Boundary terms in a cluster bound for the attractive Hubbard model on a chain with four-rings and four sites per cell at n = 1/2

Spin-½ electrons move on an infinite one-dimensional lattice with sites A, B, C and D in each cell. Each cell's bonds, with the far end's cell offset in brackets, are of four types:
  α: A–B
  β: A–C, A–C(1)
  γ: C–D
  δ: A–B(1), B–A(1)
Coordination numbers are 5 for A, 3 for B and C, and 1 for D.

  H = −Σ_bonds t T_ij + Σ_sites U d_i,

with T_ij = Σ_σ (c†_iσ c_jσ + h.c.), n_i = n_i↑ + n_i↓ and d_i = n_i↑ n_i↓. Here t = 1 and U = −4. There are n = 1/2 electrons per site, or 2 per cell, and e is the ground-state energy per site.

Take the cluster A0 B0 A1 C1 D1, with sites numbered 1 to 5 in that order. Sites are named by position, so B1 is site B of cell 1. Which equalities between the means of equivalent operators raise its lower bound on e most, starting from equal weights?

Bounds are rounded outwards (lower ones down, upper ones up). Gaps and percentages come from the printed numbers.

Averaging a ground state over the lattice's symmetries keeps its energy and gives equivalent terms equal means. So if a cluster operator h has the same total coefficient, for each type of term, as one cell of H − μ Σ n_i, then 4e − 2μ = ⟨h⟩, which is at least the lowest level λ of h over all sectors of particle number and Sᶻ. Each bound has its own best μ, and a cluster's means refer to a mixture of the lowest states of h with the right density. The cluster has the bonds α 12, β 14 34, γ 45, δ 23. Equal weights give
  h = −(T_12 + T_14 + T_34 + T_45) − 2 T_23 − 2(d_1 + d_3) − 4(d_2 + d_4 + d_5) − μ[0.5(n_1 + n_3) + (n_2 + n_4 + n_5)],
and e ≥ −1.9485 at μ ≈ −2.48. The largest sector has 100 states. Some of the means that should agree are (uncertified)
  d_1 0.092, d_3 0.296;
  n_1 0.332, n_3 0.944.

Upper bounds come from trial states. Uncorrelated sites, filled at random so as to minimize just the on-site terms, have energy −1. A BCS state (on-site pair amplitudes up to 0.32) gives e ≤ −1.5160. Matrix-product states of bond dimension 16, 40 and 100 give e ≤ −1.5251, −1.5512 and −1.5566. A gap is the distance from a lower bound to −1.5566, relative to the energy −1 + 1.5566 = 0.5566 gained over the uncorrelated sites.

If operators F and G are equivalent in the lattice, a multiple of F − G may be added to h, and the best one forces ⟨F⟩ = ⟨G⟩. We write P_ij = c†_i↑ c†_i↓ c_j↓ c_j↑ + h.c., X_ij = Σ_σ (c†_iσ c_jσ + h.c.) n_i,−σ and R_kij = c†_k↑ c†_k↓ (c_i↓ c_j↑ + c_j↓ c_i↑) + h.c. For the five types of operator whose means disagree most, among simple ones on up to three orbitals, imposing just the most violated relation gives
  n_3 − n_1, with mean 0.612: e ≥ −1.9262;
  n_3 T_14 − n_1 T_34, with mean 0.374: e ≥ −1.9364;
  n_3 n_4 − n_1 n_4, with mean 0.278: e ≥ −1.9333;
  n_3 T_45 − n_1 T_45, with mean 0.260: e ≥ −1.9367;
  X_31 − X_13, with mean 0.216: e ≥ −1.9207.
Each step below makes such trials and keeps the best, reoptimizing all coefficients. An arrow is a translation, and ~ another symmetry.
step | F | G | their sites | ⟨F⟩, ⟨G⟩ before | both after | lower bound | its rise as a share of the starting gap
1 | X_31 | X_13 | A1 A0 ~ A0 A1 | 0.280, 0.064 | 0.123 | −1.9207 | 7.1%
2 | n_3 T_14 | n_1 T_34 | A1 A0 C1 ~ A0 A1 C1 | 0.693, 0.160 | 0.315 | −1.9042 | 4.2%
3 | P_14 | P_34 | A0 C1 ~ A1 C1 | 0.290, 0.157 | 0.144 | −1.8985 | 1.5%
4 | n_3 | n_1 | A1 → A0 | 0.629, 0.480 | 0.661 | −1.8956 | 0.7%
5 | d_1 | d_3 | A0 → A1 | 0.230, 0.175 | 0.130 | −1.8853 | 2.6%
6 | T_14 | T_34 | A0 C1 ~ A1 C1 | 0.665, 0.587 | 0.622 | −1.8824 | 0.7%
7 | P_15 | P_35 | A0 D1 ~ A1 D1 | 0.080, 0.070 | 0.068 | −1.8823 | 0.03%
8 | R_314 | R_134 | A1 A0 C1 ~ A0 A1 C1 | 0.193, 0.185 | 0.184 | −1.8821 | 0.1%
9 | R_415 | R_435 | C1 A0 D1 ~ C1 A1 D1 | 0.080, 0.066 | 0.072 | −1.8820 | 0.03%

At step 5 the largest mismatch, 0.058 between Y_14 and Y_34 (with Y_ij = Σ_σ (c†_iσ c_jσ + h.c.)(n_i,−σ − n_j,−σ)²), would have gained 0.0008, against 0.0103 for the one kept. Steps 1, 2, 3, 7, 8 and 9 bring in operators that h did not contain. Rounded to three decimals, the final certificate, at μ = −2.385, adds to h
  0.302(X_31 − X_13) + 0.037(n_3 T_14 − n_1 T_34) + 0.153(P_14 − P_34) + 1.204(n_3 − n_1) + 1.952(d_1 − d_3) + 0.194(T_14 − T_34) + 0.199(P_15 − P_35) + 0.196(R_314 − R_134) + 0.058(R_415 − R_435).
With 0, 1, 2, … electrons the lowest levels are about 0.00, −0.99, −2.758, −2.758, −2.758, −2.730, −2.65, −1.22, −1.09, 1.66, 3.08. The proved minimum gives e ≥ [−2.7578 − 2.385 × 2]/4 ≥ −1.8820.

Optimizing the weights of H's terms imposes 3 relations and gives −1.8873. Whole families, with S_i the spin at i and S_ij = ½ c†_i σ c_j + h.c. (σ being the Pauli matrices), add to that:
family | more relations | lower bound | share of that gap closed
+ X_ij | 5 | −1.8835 | 1.1%
+ R_kij | 5 | −1.8847 | 0.8%
+ P_ij | 2 | −1.8853 | 0.6%
+ n_i d_j | 5 | −1.8853 | 0.6%
+ d_k T_ij | 5 | −1.8859 | 0.4%
+ S_i·S_j | 2 | −1.8863 | 0.3%
+ S_k·S_ij | 5 | −1.8863 | 0.3%
+ Y_ij | 2 | −1.8863 | 0.3%
+ n_k T_ij | 5 | −1.8864 | 0.3%
+ d_k S_i·S_j | 5 | −1.8868 | 0.2%
+ n_k S_i·S_j | 5 | −1.8870 | 0.1%
+ n_i n_j | 2 | −1.8871 | 0.1%
+ the families on up to two orbitals together | 21 | −1.8817 | 1.7%
+ the families on up to three orbitals together | 52 | −1.8817 | 1.7%
The first eight families' largest mismatches at the optimized weights are X_31 0.236 against X_13 0.173; R_314 0.185 against R_134 0.136; P_15 0.140 against P_35 0.088; n_3 d_1 0.115 against n_1 d_3 0.097; d_1 T_34 0.090 against d_3 T_14 0.060; S_3·S_4 −0.034 against S_1·S_4 −0.041; S_3·S_14 −0.079 against S_1·S_34 −0.091; Y_14 0.426 against Y_34 0.400.
The families d_i d_j, T_ij and n_k n_i n_j, with four relations in all, gain next to nothing alone and have no row. The last row took 0.7 s from a warm start, and the nine chosen relations reach 99.6% of its gain over their starting point.

The gap 0.3251 of the best bound splits among the terms of H by the difference of their uncertified means:
term | coefficient per site | mean in the bound | in the best trial state | part of the gap
d_i on A | −1 | 0.1270 | 0.3785 | −0.252
d_i on B | −1 | 0.2377 | 0.0777 | 0.160
d_i on C | −1 | 0.1380 | 0.1712 | −0.033
d_i on D | −1 | 0.0978 | 0.0370 | 0.061
T_ij on α bonds | −0.25 | 1.1581 | 0.4817 | 0.169
T_ij on β bonds | −0.5 | 0.6153 | 0.7446 | −0.065
T_ij on γ bonds | −0.25 | 0.4171 | 0.3748 | 0.011
T_ij on δ bonds | −0.5 | 1.1595 | 0.6115 | 0.274

Result: −1.8817 ≤ e ≤ −1.5566, a gap of 58%. The lower bound comes from adding the families on up to two orbitals together, by a separate certificate that is not shown. The best mean-field energy found, −1.5160, is too high by 0.0406 to 0.3657.